An image state outside a metal

The image charge is 1, and its plane lies β = 4 behind the wall, so v = 0.25/(z + 4). In atomic units H = −½ d²/dz² + V on the continuum z > 0, with a hard wall at 0 and V = −v. Enclose E, the lowest level.

Bounds are rounded outwards (lower ones down, upper ones up), and coefficients so as to lower each tangent and raise the parabola. Gaps and percentages come from the printed numbers.

Near 0, v ≈ 0.0625 − (1/64)z, and far out v ≈ 0.25/z − 1/z². Since V ≥ −0.25/z, the Coulomb level with no nodes, n = 1, gives E ≥ −0.25²/(2·1²) = −1/32. V is convex in 1/z, so it lies above its tangent at z = 8.6, −0.0063 − 0.1165/z. Hence E ≥ −0.0063 − 0.1165²/(2·1²) ≥ −0.01309. V is concave in z², so it lies below the parabola −0.01835 + 0.00002309z² that touches at z = 15. Its frequency is ω = √0.00004618, so E ≤ −0.01835 + 1.5ω ≤ −0.00815.

The positive function ψ = z (z + 4.4)^(0.66) exp(−0.15044z) has
  Hψ/ψ = V − 0.0113160968 + 0.00044/z + 0.2492904/(z + 4.4) + 0.1122/(z + 4.4)².
Interval arithmetic shows that this exceeds −0.0114 everywhere, so by Barta's theorem E does too.
Some values, each from the unrounded v:
z | z·v | V | tangent | parabola | Hψ/ψ
0.4 | 0.0227 | −0.0568 | −0.298 | −0.0183 | −0.0102
1 | 0.0500 | −0.0500 | −0.123 | −0.0183 | −0.0109
3 | 0.107 | −0.0357 | −0.0451 | −0.0181 | −0.0111
7 | 0.159 | −0.0227 | −0.0229 | −0.0172 | −0.0112
10 | 0.179 | −0.0179 | −0.0180 | −0.0160 | −0.0113
20 | 0.208 | −0.0104 | −0.0121 | −0.00911 | −0.0113
30 | 0.221 | −0.00735 | −0.0102 | 0.00243 | −0.0113
70 | 0.236 | −0.00338 | −0.00796 | 0.0948 | −0.0113

Temple's E ≥ ⟨H⟩ − variance/(ρ − ⟨H⟩) needs a floor ρ under all but one level. The tangent at z = 22, with n = 2, gives −0.00148 − 0.179²/(2·2²) ≥ −0.00549. That is used as ρ. The trial φ = z (1 + 0.17z)exp(−0.17z) has Hφ = z (0.04335 − 0.0024565z)exp(−0.17z) + Vφ, so ⟨H⟩ ≈ 0.00619 − 0.01745 = −0.01126, the first term being kinetic, with variance 2.45e-7. Subtracting 2.45e-7/0.00577 gives E ≥ −0.01131.

Lehmann's and Ritz's bounds from z (1 + αz)exp(−αz), with a geometric sequence of α chosen afresh in each row. The moments (uncertified) are Ritz's, and the variance is that of the mixture with the highest Temple bound. Gaps are relative to the binding at the best upper bound.
functions | first α | ratio | ⟨z⟩ | ⟨v⟩ | variance | lower | upper | gap/binding | seconds, given the α
1 | 0.17 | – | 12.6 | 0.0175 | 2.5e-7 | −0.011301 | −0.011258 | 0.0038 | 0.01
2 | 0.15 | 1.5 | 13.2 | 0.0171 | 2.0e-8 | −0.0112758 | −0.0112722 | 3.2e-4 | 0.01
3 | 0.17 | 1.2 | 13.1 | 0.0171 | 6.5e-9 | −0.01127354 | −0.01127258 | 8.5e-5 | 0.02
5 | 0.1 | 1.5 | 13.1 | 0.0171 | 8.2e-10 | −0.011273004 | −0.011272912 | 8.2e-6 | 0.02
8 | 0.09 | 1.3 | 13.1 | 0.0171 | 1.0e-12 | −0.01127294082 | −0.01127294064 | 1.6e-8 | 0.03

So −0.01127294082 ≤ E ≤ −0.01127294064. Half of the variance comes from z < 8.6 with one function, and from z < 3.3 with 8. Relative to the binding energy, the earlier lower bounds fall short of the best upper one by 177% (Coulomb), 16% (tangent) and 1.1% (Barta). The state is bound by about 307 meV, 0.69 nm above the wall on average.

Varying β:
β | tangent | parabola | lower | upper
1.4 | −0.01992 | −0.01085 | −0.017428 | −0.017427
2.8 | −0.01539 | −0.00916 | −0.013291 | −0.013290
4 | −0.01309 | −0.00815 | −0.011273 | −0.011272
5.6 | −0.01105 | −0.00717 | −0.009506 | −0.009505
11.2 | −0.0074 | −0.0052 | −0.006404 | −0.006403